Magnetization steps of spins 3/2 on a polyhedron of 4 triangles, 3 quadrilaterals and 3 hexagons

All 13 sites have spin s = 3/2. H = Σ J Sᵢ·Sⱼ over 21 bonds:
J = 1 on the path 1–2–…–13, 1–3, 1–12, 2–8, 4–11, 4–12, 5–7, 6–11, 9–13, 10–13
Bound the lowest energy E(S) of each total spin. With M the total Sᶻ, which M are provably the ground state's in H − hM?

Bounds on E(S) are rounded outwards (lower ones down, upper ones up), and the largest ε is rounded up. Gaps, steps and percentages come from the printed numbers.

The polarized state has E(39/2) = 21×2.25 = 47.25. A magnon Σ uᵢS⁻ᵢ lowers this by ε if εuᵢ = Σⱼ J sⱼ(uᵢ − uⱼ). Here Σⱼ J sⱼ is 4.5 on {1,2,3,5…10,13} and 6 on {4,11,12}, which leads to ε(ε − 6)³(ε³ − 15ε² + (243/4)ε − 459/8)²(ε³ − 15ε² + (135/2)ε − 351/4) = 0. The largest ε is the top root of ε³ − 15ε² + (243/4)ε − 459/8, just under 8.8963 (2-fold). With each spin split into 2s spins 1/2, magnons are bosons whose hard cores and SᶻSᶻ repulsion (J > 0) only raise the energy, so E(39/2 − k) ≥ 47.25 − 8.8963k, and ε is the saturation field.

For S = 9/2, split H − 2.25M into solvable pieces, whose minima add up to a lower bound. S(A) sums the spins on the sites A, and a ⊗ b → c gives the sizes of two spins and of their sum. M′ is a piece's own M:
  0.75 S₁·S₁₂ − 0.75M′ is least at 3/2 ⊗ 3/2 → 0: 0.75×(−3.75) − 0.75×0 = −2.8125; likewise S₃·S₄, S₄·S₅, S₆·S₁₁, S₁₀·S₁₁ and S₁₂·S₁₃
  0.5 S₂·S₈ − 0.75M′ is least at 3/2 ⊗ 3/2 → 1: 0.5×(−2.75) − 0.75×1 = −2.125; likewise S₇·S₈ and S₈·S₉
  0.25 S₄·S(3,5) is least at 3/2 ⊗ 3 → 3/2: 0.25×(−6) = −1.5; likewise S₁₁·S(6,10) and S₁₂·S(1,13)
  0.5 S₈·S(2,7,9) is least at 3/2 ⊗ 9/2 → 3: 0.5×(−8.25) = −4.125
  0.5 S(1,2,3)² − 1.5M′ is least at spin 1/2: 0.5×0.75 − 1.5×(1/2) = −0.375; likewise S(5,6,7)² and S(9,10,13)²
  0.5 S(4,11,12)² − 0.75M′ is least at spin 1/2: 0.5×0.75 − 0.75×(1/2) = 0
Bonds in several pieces get their full J: 0.75 + 0.25 = 1 on 1–12; 2×0.5 = 1 on 2–8 (and bonds equivalent by symmetry). The pieces' fields total 1.5 + 0.75 = 2.25 on 1, 2, 3, 5, 6, 7, 9, 10, 13; 3×0.75 = 2.25 on 4, 8, 11, 12. Subtract the squares' s(s+1) terms, 22.5. The sum is −6×2.8125 − 3×2.125 − 3×1.5 − 4.125 − 3×0.375 − 22.5 = −55.5, so at M = S, E(S) ≥ −55.5 + 2.25S.

A moment bound minimizes ⟨H⟩ requiring only ⟨O†O⟩ ≥ 0 for spin polynomials O of a given degree, and that S² acts as S(S+1) in the moments used. From degree 2 it also uses two facts about a sector's lowest state: ⟨[H, Sᵢ·Sⱼ×Sₖ]⟩ = 0, and ⟨[O, [H, O]]⟩ ≥ 0 for O = Σ c Sᵢ·Sⱼ. At S = 9/2 the sizes are 17 (<0.1 s) and 566 (0.8 s) moments. Certified bounds on E(S), with the pieces retuned for each S:
S | multiplets | magnons ≥ | pieces ≥ | degree 1 ≥ | degree 2 ≥ | trial ≤
37/2 | 12 | 38.353 | 38.250 | 20.208 | 38.078 | 38.354
35/2 | 78 | 29.457 | 29.250 | 12.501 | 29.639 | 30.193
33/2 | 364 | 20.561 | 20.750 | 5.237 | 21.752 | 22.580
31/2 | 1352 | 11.664 | 12.650 | −1.587 | 14.349 | 15.279
29/2 | 4212 | 2.768 | 4.750 | −7.975 | 7.420 | 8.647
27/2 | 11,362 | −6.128 | −2.358 | −13.933 | 0.965 | 2.342
25/2 | 27,092 | −15.025 | −8.893 | −19.463 | −5.013 | −3.530
23/2 | 57,915 | −23.921 | −15.084 | −24.570 | −10.511 | −8.994
21/2 | 112,112 | −32.817 | −20.796 | −29.257 | −15.539 | −13.939
19/2 | 197,912 | −41.713 | −26.350 | −33.526 | −20.108 | −18.419
17/2 | 320,112 | −50.610 | −31.400 | −37.380 | −24.228 | −22.527
15/2 | 475,696 | −59.506 | −36.150 | −40.823 | −27.905 | −26.158
13/2 | 649,936 | −68.402 | −39.900 | −43.855 | −31.142 | −29.424
11/2 | 815,112 | −77.299 | −43.125 | −46.480 | −33.942 | −32.327
9/2 | 933,712 | −86.195 | −45.375 | −48.698 | −36.306 | −34.851
7/2 | 966,602 | −95.091 | −47.250 | −50.511 | −38.233 | −37.015
5/2 | 884,520 | −103.988 | −47.250 | −51.920 | −39.719 | −38.489
3/2 | 679,172 | −112.884 | −47.250 | −52.926 | −40.760 | −39.680
1/2 | 369,512 | −121.780 | −47.250 | −53.529 | −41.357 | −40.087

Relative to the spectrum's width, about 47.25 + 40.087 = 87.337, the worst gaps to the trial energies are 94% for magnons (at S = 1/2), 12% for pieces (at S = 11/2), 21% for degree 1 (at S = 37/2) and 2.0% for degree 2 (at S = 15/2).

M = S is lowest wherever its trial energy − hS is below the lower bound − hS′ of every other spin S′. That proves these steps below saturation:
  M = 37/2 between h = 38.354 − 29.639 = 8.715 and 47.25 − 38.354 = 8.896
This, at 37/39 of the full M, spans 2.0% of the saturation field. The table leaves M = 1/2, 3/2, 5/2, 7/2, 9/2, 11/2, 13/2, 15/2, 17/2, 19/2, 21/2, 23/2, 25/2, 27/2, 29/2, 31/2, 33/2 and 35/2 undecided.